Weighted clusters for the spin-1/2 Heisenberg model on a bond-depleted simple cubic lattice, J = (1, 1, 1, 1)

Spins 1/2 sit on an infinite simple cubic lattice with 2/9 of its bonds removed. Its 3D cell has six sites (A1 to A4, B1, B2), and A2(−1,0,0) is A2 shifted by (−1,0,0) cells. Each cell's 14 bonds form four symmetry classes:
class 1, J₁ = 1: A1–A2, A1–A2(−1,0,0), A3–A4, A3–A4(1,0,0) (making chains)
class 2, J₂ = 1: A1–B1(−1,0,1), A2–B1, A3–B2(1,0,0), A4–B2(0,0,1) (making three-site paths)
class 3, J₃ = 1: A1–A4, A1–A4(0,−1,0), A2–A3, A2–A3(0,−1,0) (making chains)
class 4, J₄ = 1: B1–B2, B1–B2(0,−1,0) (making chains)
H = Σ J Sᵢ·Sⱼ counts each bond once, with ħ = 1. Bound the ground-state energy per site, e.

Bounds are rounded outwards (lower ones down, upper ones up). Unless stated otherwise, gaps and percentages come from the printed numbers.

Let c₁, c₂, c₃, c₄ be the means of ⟨S·S⟩ over each class. Then e = (2/3)c₁ + (2/3)c₂ + (2/3)c₃ + (1/3)c₄. Adding angular momenta shows 2c₂ + 2c₄ ≥ −3/2 on a four-arm star (B1, A2, B2, B2(0,−1,0), A1(1,0,−1)) and 2c₁ + c₂ + 2c₃ ≥ −7/4 on a five-arm star (A1, A2, A4, A2(−1,0,0), A4(0,−1,0), B1(−1,0,1)). Multiplying by 1/6 and 1/3 and summing gives e ≥ −0.8334.

Any state bounds e from above. These repeat a unit along the given cell vectors, perhaps with commuting or disjoint gates on top, so that interval arithmetic can evaluate them on the infinite lattice.
optimized unit | repeated by | e ≤
twelve unentangled spins | (1,0,0) (1,0,−2) (0,1,0) | −0.5833
twelve spins with 28 commuting gates exp(−iθSᶻSᶻ), one a bond, in local axes | (1,0,0) (1,0,−2) (0,1,0) | −0.7204
two 12-site clusters | (2,0,0) (1,0,−2) (0,1,0) | −0.6682
two 12-site clusters joined by six 4-site gates | (2,0,0) (1,0,−2) (0,1,0) | −0.7197

For Anderson's cluster bound, spread one cell's total couplings, 4 for c₁, 4 for c₂, 4 for c₃ and 2 for c₄, over the matching terms in a cluster, to make an operator W. Averaged over its symmetry copies, ⟨W⟩ = 6e in the ground state, so e ≥ λ/6 for its lowest eigenvalue λ. The weights can be tuned, and other terms added with weights that cancel over equivalent places, since neither changes that average. These are five of 38 clusters tried with tuned weights, each the best trade-off of bound and simplicity in its size range, except IV, picked as a weaker contrast:
I, A1 with its five neighbours and two further sites: A1, A2(−1,0,0), A2, B1(−1,0,1), A4, A4(0,−1,0), B2(−1,0,1), B2(−1,−1,1)
II, a class-2 bond with its seven neighbours and one further site: A1, B1(−1,0,1), A2(−1,0,0), A2(−1,0,1), A2, A4, A4(0,−1,0), B2(−1,0,1), B2(−1,−1,1), A1(0,0,1)
III, a class-2 bond with its seven neighbours and four further sites: A1, B1(−1,0,1), A2(−1,0,0), A2(−1,0,1), A2, A1(−1,0,0), A4, A4(0,−1,0), B2(−1,0,1), B2(−1,−1,1), A1(−1,0,1), A4(−1,0,0), A4(−1,−1,0)
IV, B1 with its four neighbours and eight further sites: B1, A2, A1(1,0,−1), B2, B2(0,−1,0), A1, A2(0,0,−1), A1(0,0,−1), A2(−1,0,0), A3(−1,0,0), A4(0,0,−1), A3(−1,−1,0), A4(0,−1,−1)
V, a class-2 bond with its seven neighbours and five further sites: A1, B1(−1,0,1), A2(−1,0,0), A2(−1,0,1), A2, A4, A4(0,−1,0), B2(−1,0,1), B2(−1,−1,1), A1(−1,0,1), A3(−1,0,0), A3(−1,−1,0), A4(−1,0,0), A4(−1,−1,0)

The table has certified lower bounds on e, with the number of free weights in brackets. The gap is from a row's best bound to the best trial state's energy, relative to that energy's magnitude, 0.7204.
cluster | sites | bonds by class | equal weights | tuned weights | added pair terms | added four-site terms | gap | seconds
I | 8 | 2+1+2+2 | −0.8445 | −0.8445 (1) | none free | none free | 17% | 0.2
II | 10 | 3+2+2+2 | −0.8759 | −0.8250 (3) | −0.8193 (7) | −0.8193 (35) | 14% | 0.4
III | 13 | 4+4+4+2 | −0.9184 | −0.8187 (6) | −0.8024 (18) | not run | 11% | 3
IV | 13 | 4+6+4+2 | −0.9431 | −0.9152 (2) | −0.8928 (5) | not run | 24% | 0.8
V | 14 | 7+4+4+2 | −0.9174 | −0.8178 (7) | −0.7978 (22) | not run | 11% | 6
On V, tuned weights close 51% of the gap from −0.9174 and added pair terms 10%. The 10 sites of II beat the 13 of IV by 0.0735.

Number the sites of V from 1 to 14. Each row's terms share its weight evenly.
for | terms | equal weight | mean in a ground state of that W | tuned weight
c₁ | 1–3 | 4/7 | −0.240 | 1.9
c₁ | 1–5 | 4/7 | −0.265 | 1.82
c₁ | 4–10 | 4/7 | −0.547 | 0.12
c₁ | 6–11, 7–12 | 8/7 | −0.400 | 0.12
c₁ | 11–13, 12–14 | 8/7 | −0.249 | 0.04
c₂ | 1–2 | 1 | −0.259 | 2.84
c₂ | 2–4 | 1 | −0.375 | 0.87
c₂ | 8–13, 9–14 | 2 | −0.601 | 0.29
c₃ | 1–6, 1–7 | 2 | −0.409 | 3.8
c₃ | 3–11, 3–12 | 2 | −0.448 | 0.2
c₄ | 2–8, 2–9 | 2 | −0.305 | 2
Equal weights let c₂ be −0.601 on 8–13 but −0.259 on the equivalent 1–2. Tuning gives these two terms the weights 0.15 and 2.8, and both means become −0.349 in a mixture of the tuned W's lowest states. For total Sᶻ = 0, 1, 2, 3, 4, W's lowest levels are −4.9068, −4.9068, −4.8444, −4.7329, −4.4920, and no other sector goes below the least of them. With these rounded weights, interval Cholesky factorization proves W ≥ −4.9068, so e ≥ −0.8178.

That optimum still tells apart operators that the lattice makes equivalent. Added terms equalize the sets (a), (b) and (c) in turn, each the best of up to four tried, using four of the 15 further free weights.
set | added terms | mean just before its turn | weight
(a) | S·S on 1–13, 1–14 | −0.163 | 0.39
(a) | S·S on 5–11, 5–12 | −0.313 | −0.39
(b) | S·S on 1–8, 1–9 | 0.230 | 0.58
(b) | S·S on 2–13, 2–14 | 0.199 | −1.24
(b) | S·S on 4–8, 4–9 | 0.239 | 0.66
(c) | S·S on 1–10 | −0.147 | 0.22
(c) | S·S on 3–4 | −0.268 | −0.22
The eleven earlier weights are now 1.92, 1.83, 0.03, 0.16, 0.06, 2.99, 0.98, 0.03, 3.81, 0.19, 2. With this rounding, W ≥ −4.8362, so e ≥ −0.8061, a gain of 0.0117. With unrounded weights, the three steps bring 46%, 34% and 20% of the gain. The table's −0.7978 comes from a separate certificate, with all 22 free weights tuned to seven decimals.

The best lower bound is the table's entry for V with added pair terms, whose certificate isn't printed. So −0.7978 ≤ e ≤ −0.7204, which is 0.1371 to 0.2145 below the unentangled state's −0.5833. Quantum Monte Carlo on 1152 sites at temperature 1/40 gives an uncertified −0.7370 ± 0.0001, 79% of the way from the lower bound to the upper.
uncertified mean | optimum of cluster V | best trial state | difference × coefficient in e
c₁ | −0.3306 | −0.3017 | 0.0193
c₂ | −0.3401 | −0.3128 | 0.0182
c₃ | −0.3450 | −0.3017 | 0.0289
c₄ | −0.3619 | −0.3288 | 0.0110
The last column adds up to 0.0774, which is cluster V's gap.

Retuning cluster III, without added terms, at other values of J₄ gives these bounds, beside its uncertified means:
J₄ | e ≥ | c₁ | c₂ | c₃ | c₄
0.25 | −0.7357 | −0.32 | −0.41 | −0.33 | −0.27
0.5 | −0.7604 | −0.33 | −0.39 | −0.34 | −0.32
0.75 | −0.7882 | −0.34 | −0.37 | −0.35 | −0.35
1.25 | −0.8512 | −0.34 | −0.33 | −0.36 | −0.40
1.5 | −0.8852 | −0.35 | −0.31 | −0.36 | −0.42
2 | −0.9566 | −0.35 | −0.28 | −0.37 | −0.44
Used as a trial state at another J₄, the original ground state has energy e + ((1/3)c₄)(J₄ − 1), which can't be below that row's bound. Since e ≤ −0.7204, J₄ = 2 gives c₄ ≥ (−0.9566 + 0.7204)/(1/3) ≥ −0.709 and J₄ = 0.25 gives c₄ ≤ (−0.7357 + 0.7204)/(−0.25) ≤ 0.062.